Quantum energy of scalar vibrations on a three-dimensional net with coordination 3, 4 and 7 at T = 1/10

The infinite net has sites A, B and C in each cell (r₁,r₂,r₃). The bonds are A–B, A–B(−1,0,0), A–B(0,−1,0), B–C, B–C(−1,0,0), B–C(0,−1,0), B–C(0,0,−1) and their translates, where a bare letter means cell 0. Each site has one displacement u, with mass 4 on A and 1 on B, C and a pinning energy (1/2)u². Bonds have energy ½κ(u − u′)², with κ = 1 on every bond. With ħ and Boltzmann's constant 1, bound W, the excess of the quantum over the classical mean energy per mode.

Bounds are rounded outwards (lower ones down, upper ones up), and the gaps between them come from the printed numbers. The factor by which the site weights grow is rounded up to a multiple of 1/2.

W is the mean of g = T(y coth y − 1), y = 5√x, over the eigenvalues x = ω² of D, the matrix of force constants with each row divided by the mass of its site. As a sum of 2Tx/(x + ν²) over Matsubara frequencies ν, g(x) has derivatives of alternating sign. The absolute entries of D map the site weights (1, 6, 4) to (11/2, 67, 44), at most 23/2 times as much, so x ≤ 23/2, and pinning gives x ≥ 1/4.

Site A has three springs to mass 1, so Dᵢᵢ = 1 and (D²)ᵢᵢ = 1² + 3×1/4 = 7/4.
Site B has three springs to mass 4 and four springs to mass 1, so Dᵢᵢ = 8 and (D²)ᵢᵢ = 8² + 3×1/4 + 4×1 = 275/4.
Site C has four springs to mass 1, so Dᵢᵢ = 5 and (D²)ᵢᵢ = 5² + 4×1 = 29.

For k = 0, 1, …, the moments mₖ = ⟨xᵏ⟩ begin 1, 14/3, 199/6, 3257/12, 56647/24, 1017359/48, 18620395/96, 345093707/192. The means of (23/2 − x)xᵏ begin 41/6, 41/2, 110, 761, 47587/8, 796477/16. Those of (x − 1/4)xᵏ begin 53/12, 32, 2105/8, 36679/16, 659357/32, 12074477/64, and with both factors 451/24, 839/8, 1467/2, 46065/8.

A Gauss, Radau or Lobatto rule replaces the spectrum by a few weighted nodes with the same moments up to order K, fixing none, one or both ends of x's range as nodes. The others are the roots of a polynomial that is orthogonal under the weight which vanishes at those ends. The rule integrates a Hermite interpolant of g, whose remainder has one sign, so rules with a node at 1/4 give lower bounds and the others upper bounds.
K = 1: Lobatto gives (82/135) g(1/4) + (53/135) g(23/2) ≈ 0.093 + 0.626, so W ≥ 0.719.
   Gauss gives g(14/3), so W ≤ 0.981.
K = 2: Radau gives 0.3686 g(1/4) + 0.6314 g(384/53) ≈ 0.0565 + 0.7866, so W ≥ 0.843.
   Radau gives (41/51) g(3) + (10/51) g(23/2) ≈ 0.616 + 0.313, so W ≤ 0.929.
K = 3: Lobatto gives 0.2941 g(1/4) + 0.5955 g(2517/451) + 0.1104 g(23/2) ≈ 0.045 + 0.644 + 0.176, so W ≥ 0.865.
   Gauss, from the roots of 410x² − 4199x + 5997, gives 0.56667 g(1.7156) + 0.4333 g(8.526) ≈ 0.3144 + 0.5893, so W ≤ 0.904.
K = 4: Radau, from the roots of 26522x² − 327347x + 791661, gives 0.2020 g(1/4) + 0.4528 g(3.302) + 0.3452 g(9.041) ≈ 0.031 + 0.366 + 0.484, so W ≥ 0.881.
   Radau, from the roots of 3977x² − 35342x + 42006, gives 0.5001 g(1.413) + 0.4443 g(7.473) + 0.05560 g(23/2) ≈ 0.247 + 0.563 + 0.089, so W ≤ 0.899.
K = 5: Lobatto, from the roots of 178235x² − 2001853x + 4215111, gives 0.17586 g(1/4) + 0.427914 g(2.80727) + 0.369077 g(8.42427) + 0.02715 g(23/2) ≈ 0.026975 + 0.315692 + 0.498708 + 0.043320, so W ≥ 0.8846.
   Gauss, from the roots of 71844x³ − 1084700x² + 4209701x − 3169047, gives 0.37786 g(0.98774) + 0.33226 g(4.7931) + 0.28988 g(9.3172) ≈ 0.15000 + 0.33048 + 0.41343, so W ≤ 0.8940.

Gaps are relative to the last row's midpoint, W ≈ 0.893, and some odd K are skipped.
K | W ≥ | W ≤ | gap/W
6 | 0.8887 | 0.8932 | 0.50%
7 | 0.8910 | 0.8929 | 0.21%
8 | 0.89228 | 0.89280 | 0.058%
10 | 0.89258 | 0.89272 | 0.016%
12 | 0.892649 | 0.892692 | 0.0048%
14 | 0.892662 | 0.892677 | 0.0017%
16 | 0.8926706 | 0.8926744 | 0.00043%
These rules and 16 exact moments took 0.2 s. The Wigner–Kirkwood series begins 35/9 − 4975/108 + 2035625/2268 − 177021875/9072 ≈ −18658, with growing terms. Over a range of T, K = 8 gives:
T | W ≥ | W ≤
2/5 | 0.631474 | 0.631477
1/5 | 0.79570 | 0.79583
1/10 | 0.89228 | 0.89280
1/20 | 0.94217 | 0.94277
1/40 | 0.96717 | 0.96777

Taking diagonal elements on C alone, with moments 1, 5, 29, 197, 3067/2, 26245/2, …, bounds its kinetic energy per coordinate: 0.54943591 ≤ ⟨p²/2m⟩ ≤ 0.54943623, where classically it is 1/20.